Lowest energy at 2 flux quanta per cell in an oblique lattice with plane group p1

A spinless charge in the infinite plane has H = (−i∇ − A)² + V, with

V = −0.1 C₁ + 0.1 C₂ + 0.1 C₃
C₁ = sin x
C₂ = cos y
C₃ = cos(x − y)

The coordinates are the phases bᵢ·r of the cell's reciprocal basis, so ∇² = ∂x² + 0.5∂x∂y + 1.5∂y², with energies in units of ħ²b₁²/2m. Reciprocal vectors G = (h, j) have integer entries, and |G|² = h² + 0.5hj + 1.5j². Lengths are in units of 1/b₁. The field B = curl A is uniform, and B times the cell's area is 2π × 2. Bound the bottom E₀ of the spectrum.

Bounds are rounded outwards (lower ones down, upper ones up) unless marked ≈, and the factors exp(−X/2) and √(1 − exp(−X)) below are rounded up. Percentages come from the printed numbers.

The cell's area is 4π²/√1.4375, so B ≈ 0.38164015, and without V the Landau levels are (2n + 1)B. Term by term V ≥ −(0.1×1 + 0.1×1 + 0.1×1) = −0.3, and subdividing the cell proves V ≥ v = −0.26. Hence E₀ ≥ B + v ≥ 0.1216. By the diamagnetic inequality, E₀ is also at least its value with no field, which plane waves put above −0.0109. To mix the two, let K = (−i∇ − A)² ≥ B and write H = 0.8K + (0.2K + V). The bracket is at least the bottom of −0.2∇² + V, which plane waves put above −0.0521. So E₀ ≥ 0.8B − 0.0521 ≥ 0.2532, better than either.

Let P project on the lowest Landau level. It turns a wave exp(iG·r) into exp(−X/2) times a unitary, with X = |G|²/2B. These are the waves of V and V²:

wave | G² | sum of coefficients' sizes ≤ | X | exp(−X/2) ≤
C₁ | 1 | 1 | 1.31 | 0.520
C₂ | 1.5 | 1 | 1.965 | 0.375
C₃ | 2 | 1 | 2.62 | 0.270
C₄ = cos x | 1 | 1 | 1.31 | 0.520
C₅ = sin y | 1.5 | 1 | 1.965 | 0.375
C₆ = sin(x − y) | 2 | 1 | 2.62 | 0.270
C₇ = sin(x + y) | 3 | 1 | 3.93 | 0.141
C₈ = cos 2x | 4 | 1 | 5.24 | 0.073
C₉ = sin(2x − y) | 4.5 | 1 | 5.90 | 0.053
C₁₀ = cos(x − 2y) | 6 | 1 | 7.86 | 0.020
C₁₁ = cos 2y | 6 | 1 | 7.86 | 0.020
C₁₂ = cos(2x − 2y) | 8 | 1 | 10.5 | 0.006

So ‖PVP‖ ≤ 0.1×0.52 + 0.1×0.375 + 0.1×0.27 = 0.1165. Each wave leaks out of the level with amplitude √(1 − exp(−X)), so the squared coupling to higher levels is at most (0.1×0.855 + 0.1×0.928 + 0.1×0.963)² ≤ 0.0755. It's also at most ‖PV²P‖, and
V² = 0.015 + 0.01 C₄ − 0.01 C₅ − 0.01 C₆ − 0.01 C₇ − 0.005 C₈ − 0.01 C₉ + 0.01 C₁₀ + 0.005 C₁₁ + 0.005 C₁₂
makes that at most 0.015 + 0.01×0.52 + 0.01×0.375 + 0.01×0.27 + 0.01×0.141 + 0.005×0.073 + 0.01×0.053 + 0.01×0.02 + 0.005×0.02 + 0.005×0.006 ≤ 0.0293. The two blocks of H are at least B − 0.1165 ≥ 0.26514 and 3B + v ≥ 0.88492. The 2×2 matrix with that diagonal and squared coupling 0.0293 gives E₀ ≥ 0.2210, which is no improvement. From above, the level's Gaussian state damps each wave by exp(−X). Centred at (1/2, 7/6)π, where C₁ ≈ 1.00, C₂ ≈ −0.87 and C₃ ≈ −0.50, it gives E₀ ≤ 0.3389.

The unitaries for (1, 0) and (0, 1) commute up to exp(±2πi × 1/2), so they reduce to 2×2 clock and shift matrices, times phases exp(iθ₁) and exp(iθ₂). Now let P keep N levels. At each θ, Ritz's method gives an upper bound. Any E < (2N + 1)B + v is a lower one if no eigenvalue falls below it on subtracting [PV²P − (PVP)²]/[(2N + 1)B + v − E] (Schur). The best state's energy is stationary in θ, so a grid of half-spacing δ misses it by at most ½Σ|V(G)|(|h| + |j|)²δ² ≈ 0.300δ², an allowance that the lower bounds include.

N | (2N + 1)B + v | E₀ ≥ | E₀ ≤ | width/(B − E₀) | allowance for θ | time
1 | 0.88 | 0.2960 | 0.3177 | 30% | 0.00025 | 0.2 s
2 | 1.65 | 0.3079 | 0.3143 | 9.0% | 2.8×10⁻⁵ | 0.5 s
4 | 3.17 | 0.31008 | 0.31092 | 1.2% | 3.1×10⁻⁶ | 0.6 s
8 | 6.23 | 0.3102364 | 0.3102441 | 0.011% | 3.1×10⁻⁶ | 0.6 s
32 | 24.55 | 0.3102370 | 0.3102402 | 0.0045% | 3.1×10⁻⁶ | 2.1 s

So 0.3102370 ≤ E₀ ≤ 0.3102402, and the lattice lowers the energy by between 0.0713999 and 0.0714032. The lowest level's upper bound alone finds 90% of the proved 0.0713999. At other fields:

flux quanta | B | E₀ | B − E₀
0 | 0 | [−0.0109, −0.0108] | [0.0108, 0.0109]
1 | 0.19082 | [0.1404, 0.1406] | [0.0502, 0.0505]
2 | 0.38164015 | [0.3102370, 0.3102402] | [0.0713999, 0.0714032]
4 | 0.76328 | [0.6501, 0.6503] | [0.1129, 0.1132]